Ising model on the pyrochlore lattice, with J₁, J₂, J₃, J₄, J₅ and J₆

The infinite pyrochlore lattice has sites (0,0,0), (1,1,0), (1,0,1), (0,1,1), repeated with periods (2,2,0), (2,0,2) and (0,2,2), with metric R² = x² + y² + z². Each site has a spin σ = ±1, and H = Σ J σᵢσⱼ, counting each pair once, with couplings labelled by symmetry class.

class | R² | example | pairs per site
1 | 2 | (0,0,0) to (1,1,0) | 3
2 | 6 | (0,0,0) to (2,−1,1) | 6
3 | 8 | (0,0,0) to (−2,2,0), no site at its midpoint | 3
4 | 10 | (0,0,0) to (−3,1,0) | 6
5 | 14 | (0,0,0) to (3,2,1) | 12
6 | 16 | (0,0,0) to (4,0,0) | 3

Bound the ground-state energy per site, E₀, for (J₁, J₂, J₃, J₄, J₅, J₆) = (4, 1, 1, 1, 1, −1), (5, 2, 2, 1, 1, 1), (−3, 2, −1, 1, 1, 1) and (8, −5, 2, 1, 6, −1).

With spatial averages C = ⟨σᵢσⱼ⟩, the energy per site is E = 3J₁C₁ + 6J₂C₂ + 3J₃C₃ + 6J₄C₄ + 12J₅C₅ + 3J₆C₆. An inequality that holds in every state of a small cluster can be averaged over all the cluster's symmetry images. That makes it a linear constraint on these moments in any configuration, periodic or not. Below, a, b, c, … are the values on a cluster's sites, in order, and brackets give the classes of their pairs. Each step adds a constraint that the last optimum violates, and minimizes E again. The steps were picked from a wider search, with the final certificate known.

For (4, 1, 1, 1, 1, −1), E = 12C₁ + 6C₂ + 3C₃ + 6C₄ + 12C₅ − 3C₆. Term by term, E ≥ −42 at the moments (C₁, C₂, C₃, C₄, C₅, C₆) = (−1, −1, −1, −1, −1, 1).
On the equilateral triangle a (3,1,−2), b (0,0,0), c (2,3,1) [all pairs in class 5], ⟨(a+b+c)²⟩ = 3 + 6C₅ ≥ 1, as the sum is odd, so L₁ = 1 + 3C₅ ≥ 0. It was −2 at the last optimum; now linear programming gives E ≥ −34 at (−1, −1, −1, −1, −1/3, 1).
On the equilateral triangle a (0,0,0), b (1,1,0), c (1,0,1) [all pairs in class 1], (a+b+c)² ≥ 1 gives L₂ = 1 + 3C₁ ≥ 0. It was −2; now E ≥ −26 at (−1/3, −1, −1, −1, −1/3, 1).
On (0,0,0), (−1,3,0), (−3,0,1) [ab, ac in class 4; bc in 5], (a+b+c)² ≥ 1 gives L₃ = 1 + 2C₄ + C₅ ≥ 0. It was −4/3; now E ≥ −22 at (−1/3, −1, −1, −1/3, −1/3, 1).
On (2,2,0), (1,0,1), (3,1,2) [all pairs in class 2], (a+b+c)² ≥ 1 gives L₄ = 1 + 3C₂ ≥ 0. It was −2; now E ≥ −18 at (−1/3, −1/3, −1, −1/3, −1/3, 1).
On (0,0,0), (−2,2,0), (−2,0,2) [all pairs in class 3], (a+b+c)² ≥ 1 gives L₅ = 1 + 3C₃ ≥ 0. It was −2; now E ≥ −16 at (−1/3, −1/3, −1/3, −1/3, −1/3, 1).
On a (0,−1,−1), b (0,0,0), c (1,1,0), d (−2,2,0), e (1,0,1) [ab, bc, be, ce in 1; ac, ae in 2; bd in 3; cd in 4; ad, de in 5], ⟨(a+b+c+d+e)²⟩ = 5 + 8C₁ + 4C₂ + 2C₃ + 2C₄ + 4C₅ ≥ 1, so L₆ = 2 + 4C₁ + 2C₂ + C₃ + C₄ + 2C₅ ≥ 0. It was −4/3; now E ≥ −12 at (−1/3, −1/3, 1, −1/3, −1/3, 1).
The certificate is E + 12 = (3/2)L₁ + (3/2)L₃ + 3L₆ + 3(1 − C₆), in which no term is negative. From above, a search of periodic cells suggests σ = −1 only where z ≡ 1 mod 2 (4-site cell). Per cell 8 of 12, 16 of 24, 0 of 12, 16 of 24, 32 of 48 and 0 of 12 pairs are antiparallel, which matches the optimum, so E₀ = −12.
Relative to the ordering energy (a uniformly random configuration’s energy minus this one’s), 12, the gap went 250%, 183%, 117%, 83%, 50%, 33%, 0, and dropping one constraint reopens it to 25% (L₁), 17% (L₃) or 33% (L₆). For general couplings the multipliers are (8J₅ − 3J₂ − 2J₄)/2 on L₁, J₁ − 4J₂ on L₂, (6J₄ − 3J₂)/2 on L₃, 3J₂ on L₆, 3J₂ − 3J₃ on (1 − C₃) and −3J₆ on (1 − C₆). Varying J₅ alone, the proof holds for J₅ ≥ 5/8.

For (5, 2, 2, 1, 1, 1), E = 15C₁ + 12C₂ + 6C₃ + 6C₄ + 12C₅ + 3C₆. With L₁ to L₆, E ≥ −15 at (0, −1/3, −1/3, −1/3, −1/3, −1).
On (0,0,0), (4,0,0), (1,1,0) [ac in 1; bc in 4; ab in 6], (a+b+c)² ≥ 1 gives L₇ = 1 + C₁ + C₄ + C₆ ≥ 0. It was −1/3; now E ≥ −14 at (−1/9, −1/3, −1/3, 1/9, −1/3, −1).
On a (3,1,−2), b (1,2,−1), c (0,0,0), d (4,0,0), e (2,−1,1), f (2,3,1), g (3,1,2) [ab, ad, bc, bf, ce, de, dg, eg, fg in 2; ac, ae, af, bd, be, bg, cf, cg, df in 5; ag, cd, ef in 6], ⟨(a+b+c+d+e+f+g)²⟩ = 7 + 18C₂ + 18C₅ + 6C₆ ≥ 1, so L₈ = 1 + 3C₂ + 3C₅ + C₆ ≥ 0. It was −2; now E ≥ −354/31 at (−5/31, −1/3, −1/3, −17/31, 3/31, −9/31).
On a (0,0,0), b (1,1,0), c (1,0,1), d (0,1,1), e (3,2,1), f (2,3,1), g (3,1,2), k (1,3,2), l (2,1,3), m (1,2,3) [ab, ac, ad, bc, bd, cd, ef, eg, fk, gl, km, lm in 1; be, bf, cg, cl, dk, dm, ek, el, fg, fm, gm, kl in 2; bg, bk, ce, cm, df, dl, em, fl, gk in 3; bl, bm, cf, ck, de, dg in 4; ae, af, ag, ak, al, am in 5], ⟨(3a+2b+2c+2d+e+f+g+k+l+m)²⟩ = 27 + 72C₁ + 36C₂ + 30C₃ + 24C₄ + 36C₅ ≥ 1, so L₉ = 13 + 36C₁ + 18C₂ + 15C₃ + 12C₄ + 18C₅ ≥ 0. It was −268/31; now E ≥ −187/23 at (4/69, −1/3, −1/3, −40/69, 11/69, −11/23).
On the sites of L₉, ⟨(2a+b+c+d+e+f+g+k+l+m)²⟩ = 13 + 30C₁ + 24C₂ + 18C₃ + 12C₄ + 24C₅ ≥ 1, so L₁₀ = 2 + 5C₁ + 4C₂ + 3C₃ + 2C₄ + 4C₅ ≥ 0. It was −13/23; now E ≥ −8 at (−1/3, −1/3, −1/3, 1/3, 1/3, −1).
The certificate is E + 8 = (1/4)L₂ + (3/2)L₇ + (3/2)L₈ + (1/4)L₉ + (3/4)L₁₀. Take σ = −1 only at (0,0,0), (2,2,0), (1,5,0), (0,1,1), (3,2,1), (1,4,1), (1,3,2), (0,3,3), with periods (2,0,2), (2,4,−2), (−2,4,2) (16-site cell). Per cell 32 of 48, 48 of 96, 32 of 48, 32 of 96, 96 of 192 and 48 of 48 pairs are antiparallel, and the moments are (−1/3, 0, −1/3, 1/3, 0, −1), so E₀ = −8.
Relative to the ordering energy, 8, the gap went 88%, 75%, 43%, 1.6%, 0, and dropping one constraint reopens it to 15% (L₇), 33% (L₈), 3.6% (L₉) or 1.6% (L₁₀). Dropping just L₂ costs nothing. The simpler choice of σ = −1 only where z ≡ 1 mod 2 (4-site cell) has moments (−1/3, −1/3, 1, −1/3, −1/3, 1), so the certificate's nonzero term is L₇ = 4/3, and it lies (3/2)·(4/3) = 2 above the lower bound.

For (−3, 2, −1, 1, 1, 1), E = −9C₁ + 12C₂ − 3C₃ + 6C₄ + 12C₅ + 3C₆. With L₁ to L₁₀, E ≥ −19 at (1, −1/3, 1, −2/3, 1/3, −1).
On (−1,−1,0), (0,0,0), (1,0,1) [ab, bc in 1; ac in 2], (a−b+c)² ≥ 1 gives L₁₁ = 1 − 2C₁ + C₂ ≥ 0. It was −4/3; now E ≥ −14 at (2/3, 1/3, 1, −1/3, −1/3, −1).
On (3,−1,0), (0,0,0), (1,1,0) [bc in 1; ac in 3; ab in 4], (a+b−c)² ≥ 1 gives L₁₂ = 1 − C₁ − C₃ + C₄ ≥ 0. It was −1; now E ≥ −11 at (2/3, 1/3, 0, −1/3, −1/3, −1).
On (0,0,0), (4,0,0), (2,3,1) [ac, bc in 5; ab in 6], (a+b+c)² ≥ 1 gives L₁₃ = 1 + 2C₅ + C₆ ≥ 0. It was −2/3, but (5/9, 1/9, 1/9, −1/3, −1/3, −1/3) still reaches −11.
On a (3,0,−1), b (3,−1,0), c (0,0,0), d (1,1,0), e (1,0,1), f (0,1,1), g (3,2,1), k (3,1,2), add these lines, whose means follow the arrows:
  4cf − 2(cd + ce + df + ef) → −4C₁
  −(ad + be + dg + ek) → −4C₂
  −(ae + bd + dk + eg) → −4C₃
  2(ac + ak + bc + bg + fg + fk) → 12C₄
  2(af + bf + cg + ck) → 8C₅
Over 2⁸ states the least sum is −8, so L₁₄ = 2 − C₁ − C₂ − C₃ + 3C₄ + 2C₅ ≥ 0. It was −4/9, but (1/3, −1/3, 1/3, −1/3, −1/3, 1) still reaches −11.
On a (1,1,0), b (2,2,0), c (1,0,1), d (3,2,1), e (2,0,2) [ab, ac, bd, ce in 1; ad, ae, bc, de in 2; be, cd in 3], ⟨(a−b−c+d+e)²⟩ = 5 − 8C₁ + 8C₂ − 4C₃ ≥ 1, so L₁₅ = 1 − 2C₁ + 2C₂ − C₃ ≥ 0. It was −2/3; now E ≥ −21/2 at (1/2, 0, 0, −1/2, 0, −1).
The certificate is E + 21/2 = (21/16)L₃ + (39/16)L₈ + (33/16)L₁₁ + (9/16)L₁₃ + (9/8)L₁₄ + (15/8)L₁₅. Take σ = −1 only where x + y − z ≡ 0, 2 mod 8 (8-site cell). Per cell 6 of 24, 24 of 48, 12 of 24, 36 of 48, 48 of 96 and 24 of 24 pairs are antiparallel, which matches the optimum, so E₀ = −21/2.
Relative to the ordering energy, 21/2, the gap went 81%, 33%, 4.8%, 4.8%, 4.8%, 0, and dropping one constraint reopens it to 3.0% (L₃), 21% (L₈), 7.5% (L₁₁), 4.8% (L₁₄) or 4.8% (L₁₅). Dropping just L₁₃ costs nothing. As C₆ = −1 + (9/4)L₃ − (5/4)L₈ − (3/4)L₁₁ + (9/4)L₁₃ − (3/2)L₁₄ + (3/2)L₁₅, and C₆ ≥ −1 always, any configuration within ε of E₀ has −1 ≤ C₆ ≤ −1 + 4ε.

For (8, −5, 2, 1, 6, −1), E = 24C₁ − 30C₂ + 6C₃ + 6C₄ + 72C₅ − 3C₆. With L₁ to L₁₅, E ≥ −69 at (−1/3, 1, −1/3, −1/3, −1/3, 1).
On a (3,0,−1), b (3,−1,0), c (2,2,0), d (0,1,1), e (2,0,2), add:
  ab → C₁
  −(ac + be + cd + de) → −4C₂
  ce → C₃
  −(ae + bc) → −2C₄
  ad + bd → 2C₅
Over 2⁵ states the least sum is −2, so L₁₆ = 2 + C₁ − 4C₂ + C₃ − 2C₄ + 2C₅ ≥ 0. It was −8/3; now E ≥ −249/5 at (−1/3, 7/15, 1/5, −1/3, −1/3, 1).
On a (2,−3,−1), b (2,1,−1), c (3,−1,0), d (0,0,0), e (4,0,0), f (1,0,1), g (2,1,3), add:
  ce + df → 2C₁
  −(bc + bf) − 2(bd + be) → −6C₂
  cd + ef → 2C₄
  ad + ae + af + cg + dg + eg → 6C₅
  2de − (ab + bg) → 0, in class 6
Over 2⁷ states the least sum is −4, so L₁₇ = 2 + C₁ − 3C₂ + C₄ + 3C₅ ≥ 0. It was −16/15; now E ≥ −709/17 at (−1/3, 4/17, 1/51, 2/51, −1/3, 1).
On a (2,0,−2), b (3,1,−2), c (3,0,−1), d (0,0,0), e (3,3,0), f (1,0,1), g (0,1,1), k (3,2,1), l (2,3,1), add:
  ab + ac + bc + df + dg + ek + el + fg + kl → 9C₁
  cf + ck + fk → 3C₃
  af + bk + cd + ce + fl + gk → 6C₄
  ae + ag + ak + bd + bf + bl + cg + cl + dk + dl + ef + eg → 12C₅
Over 2⁹ states the least sum is −6, so L₁₈ = 2 + 3C₁ + C₃ + 2C₄ + 4C₅ ≥ 0. It was −4/17; now E ≥ −41 at (−1/3, 1/4, 1/6, 1/12, −1/3, 1).
On a (3,0,−1), b (2,1,−1), c (2,−2,0), d (3,−1,0), e (0,0,0), f (4,0,0), g (1,1,0), k (2,2,0), l (3,−2,1), m (0,1,1), o (4,1,1), p (3,2,1), r (1,−1,2), s (3,1,2), t (3,0,3), u (2,1,3), add:
  3(ab + fo + kp) + ad + af + bg + bk + df + gk + op + os + ps → 18C₁
  −(ak + ao + bf + bp + fp + ko) − 2(ac + be + cr + er + fl + km + lr + mr + ot + pu + rt + ru) → −30C₂
  ce + lt + mu − 2(ap + bo + fk) → −3C₃
  −(as + bs + dk + dp + fg + go) − 2(ae + bc + ft + ku + lo + mp) → −18C₄
  2(ar + br + fr + kr + or + pr) + am + bl + cm + co + cs + ct + dm + du + el + ep + es + eu + fu + gl + gt + kt + lu + mt → 30C₅
  −(at + bu + ck + ef + lp + mo) → −6C₆
Over 2¹⁶ states the least sum is −21, so L₁₉ = 7 + 6C₁ − 10C₂ − C₃ − 6C₄ + 10C₅ − 2C₆ ≥ 0. It was −7/2; now E ≥ −193/5 at (−1/75, 7/25, −1/3, −11/75, −1/3, 1).
On a (2,0,−2), b (3,1,−2), c (0,2,−2), d (1,3,−2), e (3,0,−1), f (0,3,−1), g (0,0,0), k (3,3,0), l (1,0,1), m (0,1,1), o (3,2,1), p (2,3,1), add:
  ab + ae + be + cd + cf + df + gl + gm + ko + kp + lm + op → 12C₁
  ac + ag + bd + bk + cg + dk + el + eo + fm + fp + lo + mp → 12C₃
  2(ad + al + bc + bo + cm + dp + eg + ek + fg + fk + lp + mo) → 24C₄
  3(af + ak + am + ao + bf + bg + bl + bp + ce + ck + cl + cp + de + dg + dm + do + em + ep + fl + fo + go + gp + kl + km) → 72C₅
Over 2¹² states the least sum is −24, so L₂₀ = 2 + C₁ + C₃ + 2C₄ + 6C₅ ≥ 0. It was −16/25; now E ≥ −1881/53 at (−16/53, 29/106, 3/53, 3/106, −16/53, −21/53).
On a cluster of 19 sites, optimized weights (not listed), checked on all 2¹⁹ states, give L₂₁ = 52 + 43C₁ − 52C₂ + C₃ − 22C₄ + 88C₅ + 2C₆ ≥ 0. It was −166/53; now E ≥ −10560/299 at (−84/299, 173/598, −5/299, −5/598, −84/299, −48/299).
The certificate is E + 10560/299 = (519/1196)L₁₆ + (981/299)L₁₇ + (453/598)L₁₈ + (465/299)L₁₉ + (7545/1196)L₂₀ + (33/598)L₂₁. Take σ = −1 only at (0,0,−4), (1,1,−4), (2,0,−2), (−1,1,−2), (1,−2,−1), (4,−1,−1), (3,0,−1), (−2,1,−1), (1,2,−1), (0,3,−1), (4,3,−1), (3,4,−1), (0,−4,0), (2,−2,0), (−1,−1,0), (0,0,0), (5,1,0), (−2,2,0), (2,2,0), (0,4,0), (1,5,0), (0,−3,1), (−1,−2,1), (2,−1,1), (−3,0,1), (5,0,1), (−4,1,1), (0,1,1), (−1,2,1), (2,3,1), (1,−1,2), (−2,0,2), (3,1,2), (4,2,2), (−3,3,2), (1,3,2), (−2,4,2), (1,−2,3), (4,−1,3), (3,0,3), (−2,1,3), (−3,2,3), (1,2,3), (5,2,3), (3,4,3), (2,5,3), (2,−2,4), (−1,−1,4), (0,0,4), (2,2,4), (−1,3,4), (3,3,4), (0,4,4), (1,0,5), with periods (6,6,0), (6,0,6), (0,6,6) (108-site cell). Per cell 216 of 324, 224 of 648, 176 of 324, 336 of 648, 768 of 1296 and 160 of 324 pairs are antiparallel, and the moments are (−1/3, 25/81, −7/81, −1/27, −5/27, 1/81), so −10560/299 ≤ E₀ ≤ −847/27. The gap, (519/1196)·(4/81) + (981/299)·(4/27) + (453/598)·(8/81) + (465/299)·(28/81) + (7545/1196)·(32/81) + (33/598)·(164/27) = 31867/8073, comes from L₁₆ = 4/81, L₁₇ = 4/27, L₁₈ = 8/81, L₁₉ = 28/81, L₂₀ = 32/81 and L₂₁ = 164/27. The search did not close it.
Relative to the ordering energy, 847/27, the gap went 120%, 59%, 33%, 31%, 23%, 13%, 13%, and dropping one constraint widens it to 22% (L₁₇), 26% (L₁₉) or 23% (L₂₀). Dropping another loses only 0.74% (L₁₆), 0.35% (L₁₈) or 0.55% (L₂₁) of that energy. The simpler choice of σ = −1 only at (1,2,−1), (0,3,−1), (0,0,0), (1,1,0), (2,2,0), (−1,3,0), (1,0,1), (0,1,1), (−1,2,1), (2,3,1), (−2,0,2), (3,1,2), (0,2,2), (1,3,2), (−1,0,3), (2,1,3), with periods (0,4,0), (4,0,4), (4,0,−4) (32-site cell) has moments (0, 1/3, 1/3, 0, −1/3, −1/3), so the certificate's nonzero terms are L₁₆ = 1/3, L₁₈ = 1, L₁₉ = 2/3, L₂₀ = 1/3 and L₂₁ = 5, and it lies (519/1196)·(1/3) + (453/598)·1 + (465/299)·(2/3) + (7545/1196)·(1/3) + (33/598)·5 = 1291/299 above the lower bound.

The searches whose results were kept took 3 s.